Weighted clusters for the spin-1 XXZ model on a bond-depleted face-centred cubic lattice, J = (1, 1, 1, 1), Δ = −0.5

Spins 1 sit on an infinite face-centred cubic lattice with 1/3 of its bonds removed. Its 3D cell has two sites (A1, A2), and A2(0,−1,0) is A2 shifted by (0,−1,0) cells. Each cell's eight bonds form four symmetry classes:
class 1, J₁ = 1: A1–A2(0,−1,0), A1–A2(0,−1,−1) (making chains)
class 2, J₂ = 1: A1–A2(−1,0,0), A1–A2(−1,0,−1) (making chains)
class 3, J₃ = 1: A1–A1(0,0,1), A2–A2(0,0,1) (making chains)
class 4, J₄ = 1: A1–A2, A1–A2(0,0,−1) (making chains)
H = Σ J (SˣᵢSˣⱼ + SʸᵢSʸⱼ + Δ SᶻᵢSᶻⱼ) counts each bond once, with Δ = −0.5 and ħ = 1. Bound the ground-state energy per site, e.

Bounds are rounded outwards (lower ones down, upper ones up), and the levels in the term-by-term sum down; a tiny safety margin can shift even round values. Unless stated otherwise, gaps and percentages come from the printed numbers.

Let t₁, t₂, t₃, t₄ be the means of ⟨SˣSˣ + SʸSʸ⟩ over each class and z₁, z₂, z₃, z₄ those of ⟨SᶻSᶻ⟩ over each class. Then e = t₁ + t₂ + t₃ + t₄ − 0.5 z₁ − 0.5 z₂ − 0.5 z₃ − 0.5 z₄. One bond splits by its total Sᶻ, with levels 0.25 ± √2.0625, 0.5, −1, 1, −0.5. Term by term, e ≥ −4 × 1.1862 = −4.7448.

Any state bounds e from above. These repeat a unit along the given cell vectors, perhaps with commuting or disjoint gates on top, so that interval arithmetic can evaluate them on the infinite lattice.
optimized unit | repeated by | e ≤
two unentangled spins | (1,0,0) (0,1,0) (0,0,1) | −2 + 10⁻⁶
two spins with 8 commuting gates exp(−iθSᶻSᶻ), one a bond, in local axes | (1,0,0) (0,1,0) (0,0,1) | −2.0690
one 10-site cluster | (2,0,−1) (1,0,2) (0,1,0) | −2.0445
one 10-site cluster joined by three 3-site gates | (2,0,−1) (1,−1,1) (0,1,1) | −2.0649

For Anderson's cluster bound, spread one cell's total couplings, 2 for t₁, 2 for t₂, 2 for t₃, 2 for t₄, −1 for z₁, −1 for z₂, −1 for z₃ and −1 for z₄, over the matching terms in a cluster, to make an operator W. Averaged over its symmetry copies, ⟨W⟩ = 2e in the ground state, so e ≥ λ/2 for its lowest eigenvalue λ. The weights can be tuned, and other terms added with weights that cancel over equivalent places, since neither changes that average. These are four of 25 clusters tried with tuned weights, each the best trade-off of bound and simplicity in its size range, except III, picked as a weaker contrast:
I, A1 with four of its eight neighbours and one further site: A1, A2(−1,0,0), A2(−1,0,−1), A1(−1,0,0), A2(0,−1,0), A2(0,−1,−1)
II, A1 with four of its eight neighbours and two further sites: A1, A2(−1,0,0), A2(−1,0,−1), A1(−1,0,0), A1(−1,1,0), A1(0,0,1), A1(0,0,−1)
III, a triangle with four of its 14 neighbours: A1, A1(0,0,1), A2(−1,0,0), A2, A2(0,−1,0), A1(−1,1,0), A1(−1,1,1)
IV, A1 with its eight neighbours: A1, A2(−1,0,0), A2(−1,0,−1), A1(0,0,1), A1(0,0,−1), A2(0,−1,0), A2(0,−1,−1), A2, A2(0,0,−1)

The table has certified lower bounds on e, with the number of free weights in brackets. The gap is from a row's best bound to the best trial state's energy, relative to that energy's magnitude, 2.0690.
cluster | sites | bonds by class | equal weights | tuned weights | added one- and two-site terms | added three-site terms | gap | seconds
I | 6 | 2+2+2+2 | −2.3800 | −2.2882 (2) | −2.2846 (6) | none free | 10% | 0.4
II | 7 | 2+4+3+2 | −2.6412 | −2.2136 (4) | −2.2109 (10) | −2.2097 (24) | 6.8% | 1
III | 7 | 4+2+2+2 | −2.7556 | −2.2860 (4) | −2.2426 (13) | −2.2418 (32) | 8.4% | 1
IV | 9 | 4+4+5+4 | −2.4529 | −2.1679 (12) | −2.1671 (22) | not run | 4.7% | 9
On IV, tuned weights close 74% of the gap from −2.4529 and added one- and two-site terms 0.21%.

Number the sites of II from 1 to 7. Each row's terms share its weight evenly.
for | terms | equal weight | mean in a ground state of that W | tuned weight
t₁ | 2–5, 3–5 | 2 | −1.137 | 2
t₂ | 1–2, 1–3 | 1 | −0.209 | 1.36
t₂ | 2–6, 3–7 | 1 | −0.324 | 0.64
t₃ | 1–6, 1–7 | 4/3 | −0.990 | 0.48
t₃ | 2–3 | 2/3 | 0.970 | 1.52
t₄ | 2–4, 3–4 | 2 | −1.137 | 2
z₁ | 2–5, 3–5 | −1 | −0.169 | −1
z₂ | 1–2, 1–3 | −0.5 | −0.005 | −0.9
z₂ | 2–6, 3–7 | −0.5 | −0.025 | −0.1
z₃ | 1–6, 1–7 | −2/3 | −0.177 | −0.23
z₃ | 2–3 | −1/3 | −0.003 | −0.77
z₄ | 2–4, 3–4 | −1 | −0.169 | −1
Equal weights let t₃ be −0.990 on 1–6 but 0.970 on the equivalent 2–3. Tuning gives these two terms the weights 0.24 and 1.5, and both means become 0.598 in a mixture of the tuned W's lowest states. For total Sᶻ = 0, 1, 2, 3, 4, W's lowest levels are −4.4239, −4.4274, −4.4270, −4.4149, −4.3923, and no other sector goes below the least of them. With these rounded weights, interval Cholesky factorization proves W ≥ −4.4275, so e ≥ −2.2138. The table's −2.2136 comes from a separate certificate, with the weights tuned to seven decimals.

That optimum still tells apart operators that the lattice makes equivalent. Added terms equalize the sets (a) and (b) in turn, each the best of up to four tried, using five of the six further free weights.
set | added terms | mean just before its turn | weight
(a) | (Sᶻ₁)²(Sᶻ₂)², (Sᶻ₁)²(Sᶻ₃)² | 0.218 | 0.2
(a) | (Sᶻ₂)²(Sᶻ₆)², (Sᶻ₃)²(Sᶻ₇)² | 0.177 | −0.2
(b) | (Sᶻ₁)² | 0.447 | −0.072
(b) | (Sᶻ₂)², (Sᶻ₃)² | 0.455 | −0.073
(b) | (Sᶻ₄)² | 0.475 | 0.053
(b) | (Sᶻ₅)² | 0.475 | 0.053
(b) | (Sᶻ₆)², (Sᶻ₇)² | 0.490 | 0.039
The twelve earlier weights are now 2, 1.339, 0.661, 0.505, 1.495, 2, −1, −0.913, −0.087, −0.226, −0.774, −1. With this rounding, W ≥ −4.4218, so e ≥ −2.2109, a gain of 0.0029. With unrounded weights, the two steps bring 49% and 51% of the gain.

The best lower bound is the table's entry for IV with added one- and two-site terms, whose certificate isn't printed. So −2.1671 ≤ e ≤ −2.0690, which is 0.0690 to 0.1671 below the unentangled state's −2.
uncertified mean | optimum of cluster IV | best trial state | difference × coefficient in e
t₁ | −0.8810 | −0.9908 | −0.1098
t₂ | −0.8810 | −0.9908 | −0.1098
t₃ | 0.4202 | 0.9080 | 0.4878
t₄ | −0.8810 | −0.9908 | −0.1098
z₁ | −0.0568 | −0.0214 | −0.0177
z₂ | −0.0568 | −0.0214 | −0.0177
z₃ | 0.0589 | 0.0738 | −0.0075
z₄ | −0.0569 | −0.0214 | −0.0178
The last column adds up to 0.0977, which differs from cluster IV's gap of 0.0981 owing to rounding.

Retuning cluster II, without added terms, at other values of Δ gives these bounds, beside some of its uncertified means:
Δ | e ≥ | z₁ | z₂ | z₃ | z₄
−1.1 | −4.4001 | 1.00 | 1.00 | 1.00 | 1.00
−0.9 | −3.6001 | 1.00 | 1.00 | 1.00 | 1.00
−0.7 | −2.8001 | 1.00 | 1.00 | 1.00 | 1.00
−0.3 | −2.2638 | −0.13 | −0.14 | 0.08 | −0.13
−0.1 | −2.3299 | −0.14 | −0.14 | 0.06 | −0.14
0.3 | −2.4919 | −0.16 | −0.13 | 0.01 | −0.16
Used as a trial state at another Δ, the original ground state has energy e + (z₁ + z₂ + z₃ + z₄)(Δ + 0.5), which can't be below that row's bound. Since e ≤ −2.0690, Δ = 0.3 gives z₁ + z₂ + z₃ + z₄ ≥ (−2.4919 + 2.0690)/0.8 ≥ −0.529 and Δ = −0.7 gives z₁ + z₂ + z₃ + z₄ ≤ (−2.8001 + 2.0690)/(−0.2) ≤ 3.656.